Which solvable potential comes closest to the Debye-screened Cornell potential for charmonium?

In the continuum in three dimensions, H = −0.625∇² + V(r), in GeV and GeV⁻¹, for two quarks of mass 1.6, with V(r) = −0.5e^(−0.1r)/r + 2(1 − e^(−0.1r)). With n radial nodes, bound the levels (n = 0, ℓ = 3), (n = 2, ℓ = 1), (n = 0, ℓ = 4) and (n = 3, ℓ = 0) by pointwise comparison with solvable potentials. Errors, in brackets, are relative to the binding energy below V(∞) = 2.

Bounds are rounded outwards (lower ones down, upper ones up). Errors and the gap come from the printed numbers.

Let U be V plus the centrifugal term. If U − W ≥ c everywhere, min–max puts each level above c plus W's level, and U − W ≤ c puts it below. Each c is proved in interval arithmetic, for rounded parameters. Only some of the forms tried are listed. On each side the last is the best, leaving aside any that barely improves on a simpler one. Errors are measured from the middle of the node count's interval.

For n = 0, ℓ = 3, U = −0.5e^(−0.1r)/r + 2(1 − e^(−0.1r)) + 7.5/r², and a validated node count gives 1.16702 < E < 1.16703.
- The Coulomb form, W = 0.625[s(s − 1)/r² − b/r], has the level 0.625[−b²/(2n + 2s)²]. With s = 4 and b = 6.04: W = 7.5/r² − 3.775/r and U − W ≥ 1.4795, tightest at r ≈ 5.3. Adding 0.625[−(6.04/8)²] ≈ −0.3563 gives E ≥ 1.123 (5.3%).
- The Pöschl–Teller form, W = 0.625[α²s(s − 1)/sinh²(αr) − α²b(b + 1) sech²(αr)], has the level 0.625[−α²(b − s − 2n)²] if b > s + 2n. With α = 0.13, s = 3.52 and b = 9.55: W = 0.0936936/sinh²(0.13r) − 1.06419828125 sech²(0.13r) and U − W ≥ 1.54868, tightest at r ≈ 4.1 and 7.2. Adding 0.625[−(0.13·6.03)²] ≈ −0.38406 gives E ≥ 1.1646 (0.29%).
- From below, the search found no gain from moving s away from 4 in the Coulomb form.
- Kratzer, with s = 7.41 and b = 19.6: W = 29.6863125/r² − 12.25/r and U − W ≤ 2.2892, tightest at r ≈ 5.1 and 25. Adding 0.625[−(19.6/14.82)²] ≈ −1.09319 gives E ≤ 1.197 (3.6%).
- Pöschl–Teller, with α = 0.1, s = 4 and b = 15.5: W = 0.075/sinh²(0.1r) − 1.5984375 sech²(0.1r) and U − W ≤ 2.0174, tightest at r ≈ 6.0. Adding 0.625[−(0.1·11.5)²] ≈ −0.8266 gives E ≤ 1.191 (2.9%).
- The trigonometric Rosen–Morse form, W = 0.625[s(s − 1)α²/sin²(αr) − bα cot(αr)], has the level 0.625[−b²/(2n + 2s)² + α²(n + s)²] inside a wall at π/α. With α = 0.14, s = 5.03 and b = 7.42: W = 0.248318525/sin²(0.14r) − 0.64925 cot(0.14r) and U − W ≤ 1.19986, tightest at r ≈ 4.0 and 7.0. Adding 0.625[0.7042² − (7.42/10.06)²] ≈ −0.03007 gives E ≤ 1.1698 (0.33%).
The gap is 0.62%. This is how far the two best curves lie from U:
r | 2.9 | 4.2 | 5.7 | 7.4 | 9.4
probability inside r | 2% | 16% | 51% | 84% | 98%
Pöschl–Teller, below | 0.01493 | 0.00013 | 0.00110 | 0.00005 | 0.00802
trigonometric Rosen–Morse, above | 0.01534 | 0.00016 | 0.00102 | 0.00022 | 0.01308

For n = 2, ℓ = 1, U = −0.5e^(−0.1r)/r + 2(1 − e^(−0.1r)) + 1.25/r², and a validated node count gives 1.3358 < E < 1.3359.
- Coulomb, with s = 2 and b = 6.05: W = 1.25/r² − 3.78125/r and U − W ≥ 1.4806, tightest at r ≈ 5.3. Adding 0.625[−(6.05/8)²] ≈ −0.3574 gives E ≥ 1.123 (32%).
- Pöschl–Teller, with α = 0.14, s = 1.58 and b = 9.83: W = 0.0112259/sinh²(0.14r) − 1.304121525 sech²(0.14r) and U − W ≥ 1.5347, tightest at r ≈ 1.8 and 9.2. Adding 0.625[−(0.14·4.25)²] ≈ −0.2213 gives E ≥ 1.313 (3.4%).
- Kratzer, with s = 6.3 and b = 18.6: W = 20.86875/r² − 11.625/r and U − W ≤ 2.2689, tightest at r ≈ 4.6 and 26. Adding 0.625[−(18.6/16.6)²] ≈ −0.7847 gives E ≤ 1.485 (22%).
- Pöschl–Teller, with α = 0.09, s = 2 and b = 16.7: W = 0.010125/sinh²(0.09r) − 1.496424375 sech²(0.09r) and U − W ≤ 2.0057, tightest at r ≈ 7.3 and ∞. Adding 0.625[−(0.09·10.7)²] ≈ −0.5796 gives E ≤ 1.427 (14%).
- Trigonometric Rosen–Morse, with α = 0.16, s = 2.86 and b = 5.13: W = 0.0851136/sin²(0.16r) − 0.513 cot(0.16r) and U − W ≤ 1.1611, tightest at r ≈ 1.8 and 9.3. Adding 0.625[0.7776² − (5.13/9.72)²] ≈ 0.2038 gives E ≤ 1.365 (4.4%).

For n = 0, ℓ = 4, U = −0.5e^(−0.1r)/r + 2(1 − e^(−0.1r)) + 12.5/r², and a validated node count gives 1.32084 < E < 1.32085.
- Coulomb, with s = 5 and b = 7.69: W = 12.5/r² − 4.80625/r and U − W ≥ 1.6551, tightest at r ≈ 6.5. Adding 0.625[−(7.69/10)²] ≈ −0.3696 gives E ≥ 1.285 (5.3%).
- Pöschl–Teller, with α = 0.11, s = 4.39 and b = 11.4: W = 0.11254588125/sinh²(0.11r) − 1.069035 sech²(0.11r) and U − W ≥ 1.69075, tightest at r ≈ 5.1 and 8.9. Adding 0.625[−(0.11·7.01)²] ≈ −0.37162 gives E ≥ 1.3191 (0.26%).
- Pöschl–Teller, with α = 0.094, s = 5 and b = 16: W = 0.11045/sinh²(0.094r) − 1.50212 sech²(0.094r) and U − W ≤ 2.0073, tightest at r ≈ 6.9. Adding 0.625[−(0.094·11)²] ≈ −0.6682 gives E ≤ 1.340 (2.8%).
- Kratzer, with s = 8.51 and b = 21.5: W = 39.9438125/r² − 13.4375/r and U − W ≤ 2.3342, tightest at r ≈ 6.2. Adding 0.625[−(21.5/17.02)²] ≈ −0.9973 gives E ≤ 1.337 (2.4%).
- Trigonometric Rosen–Morse, with α = 0.11, s = 6.28 and b = 9.73: W = 0.2507604/sin²(0.11r) − 0.6689375 cot(0.11r) and U − W ≤ 1.39953, tightest at r ≈ 4.9 and 8.2. Adding 0.625[0.6908² − (9.73/12.56)²] ≈ −0.076829 gives E ≤ 1.3228 (0.29%).

For n = 3, ℓ = 0, U = −0.5e^(−0.1r)/r + 2(1 − e^(−0.1r)), and a validated node count gives 1.4096 < E < 1.4097.
- Coulomb, with s = 1 and b = 6.02: W = −3.7625/r and U − W ≥ 1.4771, tightest at r ≈ 5.3. Adding 0.625[−(6.02/8)²] ≈ −0.3539 gives E ≥ 1.123 (49%).
- Pöschl–Teller, with α = 0.17, s = 0.64 and b = 9.38: W = −0.0041616/sinh²(0.17r) − 1.758644475 sech²(0.17r) and U − W ≥ 1.4641, tightest at r ≈ 0.53 and 9.5. Adding 0.625[−(0.17·2.74)²] ≈ −0.1356 gives E ≥ 1.328 (14%).
- The oscillator form, W = 0.625[s(s − 1)/r² + b²r²], has the level 0.625[b(4n + 2s + 1)]. With s = 1 and b = 0.083: W = 0.004305625r² and U − W ≤ 0.8176, tightest at r ≈ 9.5. Adding 0.625[0.083·15] ≈ 0.7781 gives E ≤ 1.596 (32%).
- Pöschl–Teller, with α = 0.085, s = 1 and b = 17.3: W = −1.42960171875 sech²(0.085r) and U − W ≤ 2.0031, tightest at r ≈ 8.3 and ∞. Adding 0.625[−(0.085·10.3)²] ≈ −0.47906 gives E ≤ 1.525 (20%).
- Trigonometric Rosen–Morse, with α = 0.16, s = 1.96 and b = 4.23: W = 0.0301056/sin²(0.16r) − 0.423 cot(0.16r) and U − W ≤ 1.2072, tightest at r ≈ 1.2 and 11. Adding 0.625[0.7936² − (4.23/9.92)²] ≈ 0.2800 gives E ≤ 1.488 (13%).

By these comparisons, the step from (n = 0, ℓ = 4) up to (n = 2, ℓ = 1) is between −0.010 and 0.046, which leaves their order open.